Two-sided bounds on the ionization energies of dichlorocarbene

Dichlorocarbene, CCl₂, lies in the yz plane, with z pointing from C along the bisector of its two equal bonds. It has C–Cl = 1.74 Å and ∠ClCCl = 109°. Ĥ is the Coulomb Hamiltonian of 14 electrons (26 more are frozen) in 10 orbitals: 7a₁² 6b₂² 8a₁² 2b₁² 2a₂² 7b₂² 9a₁² of Hartree–Fock (RHF) in cc-pVDZ, and the 3 virtual combinations closest to the STO-3G space. Its rounded integrals define a finite-basis problem, not the continuum one. Energies are in eV, with totals counted from E(RHF) = −956.763 Eh. The Fock levels are 7a₁ −22.02 (61% on Cl), 6b₂ −16.68 (73% on Cl), 8a₁ −15.77 (74% on Cl), 2b₁ −15.01 (85% on Cl), 2a₂ −13.21 (100% on Cl), 7b₂ −12.78 (100% on Cl), 9a₁ −11.04 (54% on C), 3b₁ 2.77 (85% on C), 10a₁ 7.72 (54% on C) and 8b₂ 9.34 (62% on C). Percentages are uncertified weights of orbitals on sets of like atoms and, below, of vectors in excitations i → a of the RHF determinant (only the largest are listed).

ψ is the lowest of 1294 ¹A₁ states (in C₂v). Bound the vertical ionization energies I₁ ≤ I₂ ≤ …, counted within each symmetry, to ²A₁, ²B₂ and ²A₂ states of CCl₂⁺ in the same orbitals, with trial spaces of up to n + 1 holes and n particles (1h, 2h1p, …) and sharp floors under higher levels. Bounds are rounded outwards. Widths are taken from the printed bounds; other table entries, intermediate steps and diagnostics use unrounded values.

As exceptions, the intervals for I + ε and comparisons between bounds come from the printed numbers. In the tables, the Ritz value θ₁ is an upper bound, and so is rounded up.

A converged Temple bound fixes ψ's energy at −1.8196. Counted from there, Ritz values θ_j are upper bounds on I_j. Let W be the Gram matrix of their residuals, with W₁₁ = σ₁². Let β_m be level m + 1, rounded down after an untimed diagonalization and proved by a Cholesky factorization, so that I_(m+1) ≥ β_m. If θ_m < β_m, the eigenvalues of the m×m matrix θ_j δ_jk − W_jk/√((β_m − θ_j)(β_m − θ_k)) are lower bounds on I₁ to I_m (Lehmann; Temple for m = 1).

²A₁ has 3498 states, beginning with 84% 9a₁ hole, 72% 8a₁ hole, 71% 2b₁ 9a₁ → 3b₁ and 55% 2b₁ 9a₁ → 3b₁, and β₁ = 13.92, β₂ = 16.41 and β₃ = 17.48. The bare 9a₁ hole has θ = 11.039 + 1.820, and 41% of its variance is from 2h1p terms; its largest part is 8.9% 6b₂ 2b₁ 9a₁ → 3b₁ 8b₂. At 3h2p, θ₁ = 9.766, θ₂ = 14.211, W₁₁ = 8.352, W₂₂ = 13.11 and |W₁₂| = 0.1318. Temple gives I₁ ≥ 9.766 − 8.352/(13.92 − 9.766) ≈ 7.75. For m = 2 the diagonal is 9.766 − 8.352/6.644 = 8.51 and 14.211 − 13.11/2.199 = 8.25, and the coupling 0.1318/√(6.644×2.199) = 0.0345, so I₁ ≥ 8.24 and I₂ ≥ 8.51.
space | size | ms | θ₁ | σ₁ | I₁ ≥ (m = 1) | I₁ ≥ (m = 2) | I₁ ≥ (m = 3) | I₂ without β₁
1h | 3 | 56 | 12.86 | 9.30 | −68.65 | – | – | ≤ 17.60
2h1p | 42 | 54 | 11.13 | 7.38 | −8.38 | −68.74 | – | [0.81, 15.74]
3h2p | 325 | 65 | 9.77 | 2.89 | 7.75 | 8.24 | −32.69 | [8.81, 14.22]
4h3p | 1202 | 400 | 9.66 | 1.70 | 8.97 | 9.21 | 9.25 | [13.08, 13.98]
5h4p | 2482 | 4400 | 9.611 | 0.372 | 9.578 | 9.590 | 9.593 | [13.82, 13.94]
6h5p | 3296 | 8100 | 9.6097 | 0.130 | 9.6056 | 9.6071 | 9.6074 | [13.9206, 13.9271]
At 5h4p, m = 3 is 1.8 times as tight as Temple. At 3h2p, m = 3 is 21 times looser than Temple.

²B₂ has 3488 states, beginning with 86% 7b₂ hole, 74% 2a₂ 9a₁ → 3b₁, 50% 6b₂ hole and 52% 2a₂ 9a₁ → 3b₁, and β₁ = 14.15, β₂ = 15.87 and β₃ = 16.32. The bare 7b₂ hole has θ = 12.781 + 1.820, and 24% of its variance is from 2h1p terms; its largest part is 10% 6b₂ 2b₁ 7b₂ → 3b₁ 8b₂. At 3h2p, Temple gives I₁ ≥ 12.043 − 3.351²/(14.15 − 12.043) ≈ 6.71.
space | size | ms | θ₁ | σ₁ | I₁ ≥ (m = 1) | I₁ ≥ (m = 2) | I₁ ≥ (m = 3) | I₃ without β₂
1h | 2 | 32 | 14.61 | 8.76 | – | – | – | –
2h1p | 41 | 42 | 13.58 | 7.45 | −82.53 | – | – | ≤ 17.56
3h2p | 321 | 48 | 12.05 | 3.35 | 6.71 | −8.11 | −77.17 | [9.49, 16.19]
4h3p | 1198 | 310 | 11.89 | 1.61 | 10.74 | 11.20 | 8.65 | [12.20, 15.93]
5h4p | 2472 | 3700 | 11.844 | 0.625 | 11.674 | 11.746 | 11.755 | [15.32, 15.88]
6h5p | 3286 | 7800 | 11.8395 | 0.121 | 11.8330 | 11.8357 | 11.8361 | [15.841, 15.877]
At 6h5p, m = 3 is 1.9 times as tight as Temple. At 3h2p, m = 3 is 17 times looser than Temple.

²A₂ has 3432 states, beginning with 85% 2a₂ hole, 80% 7b₂ 9a₁ → 3b₁, 86% 7b₂ 9a₁ → 3b₁ and 80% 6b₂ 9a₁ → 3b₁, and β₁ = 13.46, β₂ = 15.64 and β₃ = 17.87. The bare 2a₂ hole has θ = 13.211 + 1.820, and 22% of its variance is from 2h1p terms; its largest part is 11% 6b₂ 2b₁ 2a₂ → 3b₁ 8b₂. At 3h2p, Temple gives I₁ ≥ 12.436 − 3.290²/(13.46 − 12.436) ≈ 1.86.
space | size | ms | θ₁ | σ₁ | I₁ ≥ (m = 1) | I₁ ≥ (m = 2) | I₁ ≥ (m = 3)
1h | 1 | 10 | 15.04 | 8.56 | – | – | –
2h1p | 35 | 38 | 14.04 | 7.61 | – | −158 | −857
3h2p | 310 | 46 | 12.44 | 3.29 | 1.86 | −5.42 | −0.65
4h3p | 1178 | 300 | 12.29 | 1.62 | 10.06 | 11.49 | 11.81
5h4p | 2442 | 3100 | 12.244 | 0.629 | 11.918 | 12.127 | 12.173
6h5p | 3242 | 7100 | 12.2396 | 0.112 | 12.2293 | 12.2358 | 12.2373
At 4h3p, m = 3 is 4.6 times as tight as Temple. At 3h2p, m = 2 is 1.7 times looser than Temple.

The best bounds, including those from β, compare with Koopmans' theorem (ε is the Fock level, as rounded) as follows, for the distinct tabulated levels enclosed to within 2 eV:
state | largest part | I | width/I | Koopmans' −ε | I + ε
1 ²A₁ | 84% 9a₁ hole | [9.6074, 9.6097] | 0.024% | 11.04 | [−1.4326, −1.4303]
1 ²B₂ | 86% 7b₂ hole | [11.8361, 11.8395] | 0.029% | 12.78 | [−0.9439, −0.9405]
1 ²A₂ | 85% 2a₂ hole | [12.2373, 12.2396] | 0.019% | 13.21 | [−0.9727, −0.9704]
2 ²A₁ | 72% 8a₁ hole | [13.9206, 13.9271] | 0.047% | 15.77 | [−1.8494, −1.8429]
3 ²B₂ | 50% 6b₂ hole | [15.87, 15.877] | 0.044% | – | –